Six protons and six neutrons in the 0h11/2 shell with a Gaussian force: bounds on the lowest T = 0 level

Six protons and six neutrons occupy one j = 11/2 orbit, a finite basis of 24 states. In MeV,
H = −2 n₀ − 1.72 n₁ − 1.35 n₂ − 1.03 n₃ − 0.81 n₄ − 0.67 n₅ − 0.58 n₆ − 0.54 n₇ − 0.51 n₈ − 0.56 n₉ − 0.54 n₁₀ − 1.26 n₁₁,
where n_J counts the pairs of angular momentum J = 0, …, 11 (isospin 1 for even J, 0 for odd). The pair energies come, scaled and rounded, from an attraction ∝ exp(−r²/μ²) that is the same in all partial waves, with μ = 1 in units of the oscillator length. Bound E, the lowest of the 9,674 levels with isospin T = 0 and any total spin I.

Bounds are rounded outwards (lower ones down, upper ones up), and the certificate's collected terms down. Gaps and percentages come from the printed numbers.

⟨H⟩ depends only on the mean n_J ≥ 0, so minimizing it under any conditions that every state obeys bounds E from below. There are 12·11/2 = 66 pairs, so E ≥ 66·(−2) = −132. Written as a sum over pairs, T² fixes Y = n₀ + n₂ + n₄ + n₆ + n₈ + n₁₀ at T(T + 1)/2 + 3·12·10/8 = 45. These sum rules give −126.12, at n₀ = 45 and n₁ = 21.

The square of the rank-k multipole operator (k = 1, …, 11) can't be negative. Recoupled into pairs, it is G_k = 12 + 2 Σ R_k(J) n_J ≥ 0, with R_k(J) = −12(−1)^J{11/2 11/2 J; 11/2 11/2 k} (a 6j symbol). The isovector one (k ≥ 1) is G′_k = 36 + 2 (Σ_(J even) − 3 Σ_(J odd)) R_k(J) n_J ≥ 0. The SO(5) quasi-spin Casimir gives n₀ = [(12 − v)(18 − v)/4 + t(t + 1)]/12 at seniority v and reduced isospin t. State counting allows (v, t) = (0, 0), (2, 1), (4, 2), (6, 3) and (4, 0), with n₀ = 9/2, 7/2, 17/6, 5/2 and 7/3, and five more, down to 0, so n₀ ≤ 9/2.

Of these 23 inequalities the minimum violates ten. Each step imposes the violated one that raises the bound most. Only the closest runners-up are named, and bounds come from the unrounded minima.
1. G′₁₁ = 36 − (1352078 n₀ + 3432198 n₁ + 817190 n₂ + 1470942 n₃ + 245157 n₄ + 302841 n₅ + 33649 n₆ + 26565 n₇ + 1771 n₈ + 759 n₉ + 23 n₁₀ + 3 n₁₁)/676039 is −161 there. Imposing G′₁₁ ≥ 0 gives E ≥ −77.22, at n₀ ≈ 12.02, n₄ ≈ 32.98 and n₁₁ = 21. In its place, G₃ (which was −113) would give −85.83, G₅ (which was −102) would give −92.77 and G₁₁ (which was −42) would give −95.26.
2. G₁₁ = 12 − (1352078 n₀ − 1144066 n₁ + 817190 n₂ − 490314 n₃ + 245157 n₄ − 100947 n₅ + 33649 n₆ − 8855 n₇ + 1771 n₈ − 253 n₉ + 23 n₁₀ − n₁₁)/676039 is −24.0 there. Imposing G₁₁ ≥ 0 gives E ≥ −65.77, at n₀ ≈ 1.03, n₁ ≈ 3.55, n₄ ≈ 43.97 and n₁₁ ≈ 17.45. In its place, G′₁ (which was −142) would give −69.36, G′₃ (which was −22) would give −74.19 and n₀ ≤ 9/2 would give −76.13.
3. G′₂ = 36 + (10010 n₀ − 27510 n₁ + 7562 n₂ − 15990 n₃ + 2690 n₄ + 210 n₅ − 2590 n₆ + 13314 n₇ − 5110 n₈ + 12090 n₉ − 550 n₁₀ − 18150 n₁₁)/5005 is −21.1 there. Imposing G′₂ ≥ 0 gives E ≥ −63.35, at n₀ ≈ 1.03, n₁ ≈ 3.52, n₄ ≈ 43.97, n₇ ≈ 3.35 and n₁₁ ≈ 14.13. In its place, G′₁ (which was −97) would give −64.65.
4. G′₄ = 36 + (6006 n₀ − 12978 n₁ + 1614 n₂ + 3174 n₃ − 2593 n₄ + 7035 n₅ − 525 n₆ − 4977 n₇ + 2373 n₈ − 999 n₉ − 2871 n₁₀ − 3267 n₁₁)/3003 is −36.0 there. Imposing G′₄ ≥ 0 gives E ≥ −61.40, at n₀ ≈ 2.35, n₁ ≈ 2.94, n₄ ≈ 35.72, n₅ ≈ 6.91, n₆ ≈ 6.93 and n₁₁ ≈ 11.16. In its place, G′₁ (which was −76) would give −62.12.
5. G₇ = 12 − (461890 n₀ + 100130 n₁ − 204782 n₂ − 132430 n₃ + 127585 n₄ + 135185 n₅ − 114855 n₆ − 107031 n₇ + 182055 n₈ − 102985 n₉ + 27775 n₁₀ − 3025 n₁₁)/230945 is −14.2 there. Imposing G₇ ≥ 0 gives E ≥ −61.21, at n₀ ≈ 4.659, n₁ ≈ 3.374, n₄ ≈ 21.331, n₅ ≈ 1.932, n₆ ≈ 19.010, n₉ ≈ 4.706 and n₁₁ ≈ 10.989. In its place, G₄ (which was −12) would give −61.28.
6. G′₁ = 36 − (286 n₀ − 834 n₁ + 262 n₂ − 714 n₃ + 206 n₄ − 498 n₅ + 118 n₆ − 186 n₇ − 2 n₈ + 222 n₉ − 154 n₁₀ + 726 n₁₁)/143 is −56.4 there. Imposing G′₁ ≥ 0 gives E ≥ −60.97, at n₀ ≈ 7.47, n₁ ≈ 3.41, n₂ ≈ 2.18, n₅ ≈ 1.50, n₆ ≈ 8.50, n₉ ≈ 4.99, n₁₀ ≈ 26.85 and n₁₁ ≈ 11.10. In its place, G₁ (which was −32) would give −61.12.
7. G₃ = 12 − (6006 n₀ + 4998 n₁ + 3198 n₂ + 1006 n₃ − 1058 n₄ − 2450 n₅ − 2730 n₆ − 1722 n₇ + 294 n₈ + 2358 n₉ + 2574 n₁₀ − 2178 n₁₁)/3003 is −20.9 there. Imposing G₃ ≥ 0 gives E ≥ −60.80, at n₀ ≈ 3.96, n₁ ≈ 3.11, n₂ ≈ 4.80, n₄ ≈ 10.97, n₅ ≈ 4.77, n₆ ≈ 6.17, n₇ ≈ 2.02, n₁₀ ≈ 19.11 and n₁₁ ≈ 11.10. In its place, G₅ (which was −25) would give −60.88.
8. G′₃ = 36 − (6006 n₀ − 14994 n₁ + 3198 n₂ − 3018 n₃ − 1058 n₄ + 7350 n₅ − 2730 n₆ + 5166 n₇ + 294 n₈ − 7074 n₉ + 2574 n₁₀ + 6534 n₁₁)/3003 is −7.71 there. Imposing G′₃ ≥ 0 gives E ≥ −60.75, at n₀ ≈ 7.47, n₁ ≈ 3.31, n₂ ≈ 0.845, n₄ ≈ 3.70, n₅ ≈ 2.27, n₆ ≈ 14.05, n₇ ≈ 4.07, n₉ ≈ 0.597, n₁₀ ≈ 18.94 and n₁₁ ≈ 10.75. In its place, G₅ (which was −7.1) would give −60.77.
9. Imposing n₀ ≤ 9/2 gives E ≥ −60.50, at n₀ = 9/2, n₁ ≈ 1.53, n₂ ≈ 2.75, n₃ ≈ 4.40, n₄ ≈ 15.00, n₅ ≈ 1.23, n₆ ≈ 4.61, n₇ ≈ 2.76, n₉ ≈ 0.399, n₁₀ ≈ 18.13 and n₁₁ ≈ 10.68. In its place, G₅ (which was −26) would give −60.52.
10. G₁ = 12 − (286 n₀ + 278 n₁ + 262 n₂ + 238 n₃ + 206 n₄ + 166 n₅ + 118 n₆ + 62 n₇ − 2 n₈ − 74 n₉ − 154 n₁₀ − 242 n₁₁)/143 is −2.6 there. Imposing G₁ ≥ 0 gives E ≥ −60.47, at n₀ = 9/2, n₁ ≈ 2.97, n₂ ≈ 4.18, n₃ ≈ 0.238, n₄ ≈ 9.74, n₅ ≈ 5.38, n₆ ≈ 8.38, n₇ ≈ 0.375, n₉ ≈ 1.54, n₁₀ ≈ 18.20 and n₁₁ ≈ 10.50. In its place, G₄ (which was −3.5) would give −60.47.
11. G₅ = 12 − (14586 n₀ + 8466 n₁ − 102 n₂ − 5950 n₃ − 5695 n₄ − 307 n₅ + 4953 n₆ + 4269 n₇ − 2445 n₈ − 5625 n₉ + 4851 n₁₀ − 1089 n₁₁)/7293 is −7.62 there. Imposing G₅ ≥ 0 gives E ≥ −59.98, at n₀ = 9/2, n₁ ≈ 1.619, n₂ ≈ 2.496, n₃ ≈ 3.857, n₄ ≈ 14.078, n₅ ≈ 1.565, n₆ ≈ 5.212, n₇ ≈ 2.559, n₉ ≈ 0.6791, n₁₀ ≈ 18.714 and n₁₁ ≈ 10.720.
12. G₄ = 12 + (6006 n₀ + 4326 n₁ + 1614 n₂ − 1058 n₃ − 2593 n₄ − 2345 n₅ − 525 n₆ + 1659 n₇ + 2373 n₈ + 333 n₉ − 2871 n₁₀ + 1089 n₁₁)/3003 is −3.49 there. Imposing G₄ ≥ 0 gives E ≥ −59.79, at n₀ = 9/2, n₁ ≈ 1.64, n₂ ≈ 2.64, n₃ ≈ 3.92, n₄ ≈ 13.41, n₅ ≈ 0.955, n₆ ≈ 5.05, n₇ ≈ 3.34, n₈ ≈ 1.49, n₉ ≈ 0.482, n₁₀ ≈ 17.92 and n₁₁ ≈ 10.65. In its place, G₉ (which was −0.51) would give −59.98.
13. G₉ = 12 − (646646 n₀ − 167314 n₁ − 260338 n₂ + 253878 n₃ + 35853 n₄ − 249375 n₅ + 250705 n₆ − 144179 n₇ + 53767 n₈ − 12973 n₉ + 1859 n₁₀ − 121 n₁₁)/323323 is −0.61 there. Imposing G₉ ≥ 0 gives E ≥ −59.78, at n₀ ≈ 4.41, n₁ ≈ 1.73, n₂ ≈ 2.78, n₃ ≈ 3.73, n₄ ≈ 13.36, n₅ ≈ 1.14, n₆ ≈ 5.03, n₇ ≈ 3.25, n₈ ≈ 1.53, n₉ ≈ 0.508, n₁₀ ≈ 17.90 and n₁₁ ≈ 10.65.
Now all 23 hold, and G′₁₁, G₁₁ and n₀ ≤ 9/2 are no longer tight. For a certificate, subtract the conditions with rounded multipliers, collect terms, and give all 66 pairs the lowest coefficient:
H ≥ H − 0.1128 G′₂ − 0.02915 G′₄ − 0.02555 G₇ − 0.1127 G′₁ − 0.3217 G₃ − 0.07582 G′₃ − 0.2874 G₁ − 0.1306 G₅ − 0.05424 G₄ − 0.01838 G₉ − 0.3932 (Y − 45)
≥ −4.2574 − 0.8413 n₀ − 0.8407 n₁ − 0.8414 n₂ − 0.8410 n₃ − 0.8414 n₄ − 0.8412 n₅ − 0.8413 n₆ − 0.8414 n₇ − 0.8412 n₈ − 0.8415 n₉ − 0.8412 n₁₀ − 0.8413 n₁₁
≥ −4.2574 − 66·0.8415 ≥ −59.80. The unrounded certificate, which isn't printed, proves the stronger −59.78.
Leaving out one group at a time, the linear program falls to −67.35 without the G′_k, to −60.98 without the odd-rank G_k and to −59.98 without the even-rank G_k, and can spare seniority.

Trial states in this sector bound E from above. The one of seniority 0, with n_J ≈ 4.50, 0.81, 3.12, 1.88, 5.61, 2.96, 8.10, 4.04, 10.59, 5.12, 13.08, 6.19, gives E ≤ −53.07. The best T = 0 vector in 37,834 determinants (2 s), with n_J ≈ 3.05, 1.57, 4.98, 2.19, 7.26, 2.57, 7.60, 2.74, 8.34, 3.67, 13.76, 8.26, gives E ≤ −55.42. The best vector's excess of 4.38 MeV over −59.80 comes from the certificate's terms (multiplier times value in the unrounded state), led by 0.1128·10.3 for G′₂ (27%), 0.07582·11.1 for G′₃ (19%), 0.05424·11.0 for G₄ (14%), 0.02915·17.4 for G′₄ (12%) and 0.1127·3.91 for G′₁ (10%).

For O of the form a†a†a† (T1) or a†a†a (T2), the three-body terms of O†O + OO† ≥ 0 cancel, which leaves 61 matrix conditions on the n_J, of size ≤ 12. Step 13 violates 42, above all T2 at rank 7/2 and isospin 1/2. That one implies 3 n₀ − 12 n₁ + 15 n₂ + 9 n₃ + 8 n₄ + 5 n₅ + 6 n₆ + n₇ + 19 n₈ + 83 n₉ − 24 n₁₀ − 23 n₁₁ ≥ 0, where step 13 has −390, and this cut alone gives −58.31. With all 61, a minimum (uncertified) has n_J ≈ 3.09, 1.66, 4.92, 2.18, 7.81, 2.72, 7.54, 2.43, 7.32, 3.48, 14.31, 8.53.
conditions | E ≥ | gap | time
sum rules | −126.12 | 938% | <1 ms
linear program | −59.78 | 58% | 5 ms
+ T1 | −57.82 | 32% | 40 ms
+ T2 | −55.93 | 6.8% | 0.1 s
Gaps to the upper bound are shares of the 7.54 MeV of binding below −47.88, the mean energy of all T = 0 states. So −55.93 ≤ E ≤ −55.42 MeV, with the lower bound from the T2 row, whose own certificate isn't printed.

With six protons, other numbers of neutrons and the least isospin that each allows, the two lower bounds and the upper one are:
neutrons | levels | linear program | + T1, T2 | E ≤
4 | 12,542 | −43.44 | −40.12 | −39.51
5 | 14,644 | −51.53 | −47.83 | −46.59
6 | 9,674 | −59.78 | −55.93 | −55.42
7 | 14,644 | −68.04 | −64.35 | −63.11
8 | 12,542 | −76.48 | −73.16 | −72.55
The second difference E(5) + E(7) − 2E(6) is therefore between −1.34 and 2.16 MeV. Its sign is left open.